Handy–Bessis bounds for a planar rotor in the potential 5 cos φ + 5 cos 3φ + 3 cos 4φ

A planar rotor has H = n² + V in units of its rotational constant, with V = 5 cos φ + 5 cos 3φ + 3 cos 4φ and n = −i d/dφ on functions of period 2π. V has a local minimum of −7.00 at φ = π; local minima of −4.26 at φ ≈ ±0.963; local maxima of 3.93 at φ ≈ ±1.75; a local maximum of 13.0 at φ = 0. Bound the lowest level, E₀.

Bounds, including derived ones, are rounded outwards (lower ones down, upper ones up). Widths come from the printed numbers.

The lowest state has no node, so cₜ = ∫ψ cos tφ dφ are the moments of a positive measure. For a test function h, (H − E)h = R with
  R = −h″ + (5 cos φ + 5 cos 3φ + 3 cos 4φ − E)h.
At E = E₀, ∫Rψ dφ = 0. Taking h = cos tφ gives
  1.5cₜ₊₄ + 2.5cₜ₊₃ + 2.5cₜ₊₁ + [t² − E]cₜ + 2.5cₜ₋₁ + 2.5cₜ₋₃ + 1.5cₜ₋₄ = 0
With c₀ = 1, in terms of E, c₁, c₂ and c₃,
  c₄ = (E − 5c₁ − 5c₃)/3
  c₅ = (−15 − 5E + 19c₁ + 6Ec₁ − 30c₂ + 16c₃)/9
  c₆ = (75 + 25E − 185c₁ − 30Ec₁ + 51c₂ + 18Ec₂ − 125c₃)/27
  c₇ = (−510 − 170E + 1069c₁ + 150Ec₁ − 390c₂ − 90Ec₂ + 364c₃ + 54Ec₃)/81
  c₈ = (2982 + 211E + 54E² − 2285c₁ − 1290Ec₁ + 3300c₂ + 450Ec₂ + 1375c₃ − 540Ec₃)/243

Their Toeplitz matrix must be positive. Where that fails, some h has R > 0, which the integral above forbids at E₀. At E = −5.3,
  h = 1.6 + cos φ + cos 2φ
  h″ = −cos φ − 4 cos 2φ
  R = 10.98 + 19.3 cos φ + 15.8 cos 2φ + 12 cos 3φ + 7.3 cos 4φ + 4 cos 5φ + 1.5 cos 6φ
R is positive, with minimum 0.14 at φ ≈ ±2.84. As h > 0 too, the local energy E + R/h exceeds E, and E₀ > −5.3 (Barta).
At E = −4.714,
  h = 337.44 − 515 cos φ + 283 cos 2φ − 124 cos 3φ + 28 cos 4φ + 0.5 cos 5φ − 3 cos 6φ + 2 cos 7φ − cos 8φ
  h″ = 515 cos φ − 1132 cos 2φ + 1116 cos 3φ − 448 cos 4φ − 12.5 cos 5φ + 108 cos 6φ − 98 cos 7φ + 64 cos 8φ
  R = 35.19216 + 44.24 cos φ + 2.312 cos 2φ − 12.836 cos 3φ − 0.438 cos 4φ + 9.857 cos 5φ − 1.392 cos 6φ − 18.572 cos 7φ − 20.464 cos 8φ − 9.25 cos 9φ + 0.5 cos 10φ + 0.5 cos 11φ − 1.5 cos 12φ
R is positive, with minimum 0.063 at φ ≈ ±2.70. Also h > 0, so E₀ > −4.714.
At E = −4.3,
  h = −8 + 20 cos φ − 10 cos 2φ + 4 cos 3φ − cos 4φ
  h″ = −20 cos φ + 40 cos 2φ − 36 cos 3φ + 16 cos 4φ
  R = 24.1 + 19.5 cos φ + 12 cos 2φ + 15.7 cos 3φ + 15.7 cos 4φ + 2.5 cos 5φ − 5 cos 6φ + 3.5 cos 7φ − 1.5 cos 8φ
R is positive, with minimum 2.1 at φ ≈ ±2.27. Here h changes sign at φ ≈ ±1.68. Kept only where h < 0, so that hR < 0, the test function is a trial state of energy below E, so E₀ < −4.3.
At E = −4.706,
  h = −332.3 + 534 cos φ − 290 cos 2φ + 122 cos 3φ − 30 cos 4φ + 3.5 cos 6φ − 2 cos 7φ + cos 8φ
  h″ = −534 cos φ + 1160 cos 2φ − 1098 cos 3φ + 480 cos 4φ − 126 cos 6φ + 98 cos 7φ − 64 cos 8φ
  R = 31.1962 + 43.504 cos φ + 20.51 cos 2φ + 17.382 cos 3φ + 18.42 cos 4φ + 12.25 cos 5φ + 7.471 cos 6φ + 11.838 cos 7φ + 18.706 cos 8φ + 11.25 cos 9φ + 0.25 cos 10φ − 0.5 cos 11φ + 1.5 cos 12φ
R is positive, with minimum 0.12 at φ ≈ ±2.86. Here h changes sign at φ ≈ ±0.439, so E₀ < −4.706.
The table has the best bounds found as more moments are used, each with an exactly checked h. Diagonalization guides the search for E. The interval's width is relative to the first excitation energy, E₁ − E₀ ≈ 4.72.

moments up to | largest parity block | E₀ | width | seconds
harmonic 4 | 3 | [−7.1, 13.1] | 4.3 | 0.03
harmonic 6 | 4 | [−5.12, 1.8] | 1.5 | 0.03
harmonic 8 | 5 | [−4.97, −4.43] | 0.11 | 0.03
harmonic 10 | 6 | [−4.80, −4.62] | 0.038 | 0.03
harmonic 12 | 7 | [−4.7126, −4.7072] | 0.0011 | 0.04
harmonic 14 | 8 | [−4.7112, −4.7085] | 5.7×10⁻⁴ | 0.04
harmonic 16 | 9 | [−4.70991, −4.70976] | 3.2×10⁻⁵ | 0.06
harmonic 20 | 11 | [−4.7098352, −4.7098339] | 2.8×10⁻⁷ | 0.09
harmonic 24 | 13 | [−4.70983455, −4.70983454] | 2.1×10⁻⁹ | 0.1

Let E* be the lowest level for V = 2.5 cos φ + 5 cos 3φ + 3 cos 4φ. With test functions h,
  R = −h″ + (2.5 cos φ + 5 cos 3φ + 3 cos 4φ − E)h
  1.5cₜ₊₄ + 2.5cₜ₊₃ + 1.25cₜ₊₁ + [t² − E]cₜ + 1.25cₜ₋₁ + 2.5cₜ₋₃ + 1.5cₜ₋₄ = 0
  c₄ = (2E − 5c₁ − 10c₃)/6
  c₅ = (−15 − 10E + 13c₁ + 12Ec₁ − 45c₂ + 32c₃)/18
  c₆ = (75 + 50E − 200c₁ − 60Ec₁ + 27c₂ + 36Ec₂ − 205c₃)/54
At E = −2.9,
  h = 280 − 260 cos φ + 140 cos 2φ − 100 cos 3φ − cos 4φ
  h″ = 260 cos φ − 560 cos 2φ + 900 cos 3φ + 16 cos 4φ
  R = 235.5 + 58.5 cos φ + 76 cos 2φ − 6.25 cos 3φ + 46.1 cos 4φ − 41.25 cos 5φ − 40 cos 6φ − 152.5 cos 7φ − 1.5 cos 8φ
R is positive, with minimum 37 at φ ≈ ±0.952. Also h > 0, so E* > −2.9.
At E = −2.3,
  h = −32 + 70 cos φ − 34 cos 2φ + 10 cos 3φ − 4 cos 4φ + cos 6φ
  h″ = −70 cos φ + 136 cos 2φ − 90 cos 3φ + 64 cos 4φ − 36 cos 6φ
  R = 32.9 + 28.5 cos φ + 11.3 cos 2φ + 13 cos 3φ + 18.3 cos 4φ + 16.25 cos 5φ + 12.3 cos 6φ + 6.25 cos 7φ − 6 cos 8φ + 2.5 cos 9φ + 1.5 cos 10φ
R is positive, with minimum 2.8 at φ ≈ ±2.37. Here h changes sign at φ ≈ ±1.49, so E* < −2.3.
Moments up to harmonic 24 put E* in [−2.47059676, −2.47059674], and E* − E₀ in [2.23923778, 2.23923781].